Rabi model with a Stark term: lowest level of a sector

A doublet (σz = ±1, σ₊ = σ₋† = |↑⟩⟨↓|) couples to an untruncated oscillator a. In units of a's quantum,
H = a†a + σz + 0.1σz a†a + 0.4(a + a†)(σ₊ + σ₋).
Enclose the lowest energy E among the states that H connects to |0,↑⟩ (no quanta).

Bounds are rounded outwards (lower ones down, upper ones up). Gaps, misses and percentage errors come from the printed numbers.

aσ₋ annihilates |0,↑⟩, and a†σ₋ and a†σ₊ alternately generate |0,↑⟩, |1,↓⟩, |2,↑⟩, |3,↓⟩, |4,↑⟩, …. In this chain d(n) = ⟨n|H|n⟩ and β(n) = ⟨n−1|H|n⟩², counting sites from 0.
|2j,↑⟩: d(2j) = 2j + 1 + 0.1(2j) = 2.2j + 1, β(2j) = 0.16(2j).
|2j+1,↓⟩: d(2j+1) = (2j+1) − 1 − 0.1(2j+1) = 1.8j − 0.1, β(2j+1) = 0.16(2j+1).
Thus d = 1, −0.1, 3.2, 1.7, 5.4, 3.5, 7.6, 5.3, … and β = 0, 0.16, 0.32, 0.48, 0.64, 0.8, 0.96, 1.12, ….

For any weight q > 0, a link can lower the energy by at most qψ(n)² + (β/q)ψ(n−1)², by a completed square. So H ≥ diag R, with R(n) = d(n) − q(n) − β(n+1)/q(n+1) and q(0) = 0. The weights q(2j) = 2j and q(2j+1) = 0.125(2j+1) give
R(2j) = 2.2j + 1 − 2j − 1.28 = 0.2j − 0.28,
R(2j+1) = 1.8j − 0.1 − 0.125(2j+1) − 0.16 = 1.55j − 0.385.
So R = −0.28, −0.385, −0.08, 1.165, 0.12, … and E ≥ R(1) = −0.385.

Now keep sites 0 to 4 exact. For the tail, q(2j) = 2j and q(2j+1) = 0.5(2j+1) give
R(2j) = 2.2j + 1 − 2j − 0.32 = 0.2j + 0.68,
R(2j+1) = 1.8j − 0.1 − 0.5(2j+1) − 0.16 = 0.8j − 0.76.
Beyond site 4, R(n) ≥ R(5) = 0.84 ≥ x = −0.3193, so there the pivots of H − x, eliminated inwards by p(n) = d(n) − x − β(n+1)/p(n+1), are at least q(n). From q(5) = 2.5, rounding down:
p(4): 5.7193 − 0.8/2.5 → 5.3993
p(3): 2.0193 − 0.64/5.3993 → 1.9007
p(2): 3.5193 − 0.48/1.9007 → 3.2667
p(1): 0.2193 − 0.32/3.2667 → 0.1213
p(0): 1.3193 − 0.16/0.1213 → 0.0002
All are positive, so E ≥ −0.3193. The state ψ = (30, −100, 17, −6, 1) has Σψ² = 11226 and Σdψ² = 900 − 1000 + 924.8 + 61.2 + 5.4 = 891.4, and the links subtract 2(3000√0.16 + 1700√0.32 + 102√0.48 + 6√0.64) ≥ 4474.2, so ⟨H⟩ ≤ (891.4 − 4474.2)/11226 ≤ −0.3191.

The coupling lowers the level by S = d(1) − E ≈ 0.219. Each row is a separate certificate, whose pivots keep more digits than the worked ones.
last site kept | lower (pivots) | upper (chain cut there) | gap/S | time
1 | −0.38 | −0.23 | 0.68 | 3 ms
2 | −0.3211 | −0.3129 | 0.037 | 3 ms
3 | −0.31940 | −0.31884 | 0.0026 | 3 ms
4 | −0.319241 | −0.319216 | 1.1e-4 | 3 ms
5 | −0.31923235 | −0.31923166 | 3.2e-6 | 3 ms
6 | −0.319232195 | −0.319232171 | 1.1e-7 | 4 ms

The bound −0.385 misses by 30% of S, of which 34% is ⟨R⟩ − R(1) and 66% the dropped squares. Uncertified, ⟨a†a⟩ ≈ 0.952 and ⟨σz⟩ ≈ −0.783.

Second-order perturbation theory about site 1 gives −0.1 − 0.16/1.1 − 0.32/3.3 ≈ −0.3424, which is too low by 11% of S. Without the even links (rotating-wave approximation) the lowest level is in the pair |0,↑⟩, |1,↓⟩, at 0.45 − √(0.55² + 0.16) ≈ −0.2301, which is too high by 41% of S.

With the couplings scaled by λ, new round weights, and the miss and S taken from each row's upper bound:
λ | bound from the least R | E | its miss/S
0.25 | −0.12000 | [−0.11504, −0.11503] | 33%
0.5 | −0.1800 | [−0.1589, −0.1588] | 36%
1.5 | −0.710 | [−0.556, −0.555] | 34%
2 | −1.060 | [−0.854, −0.853] | 27%
3 | −2.040 | [−1.638, −1.637] | 26%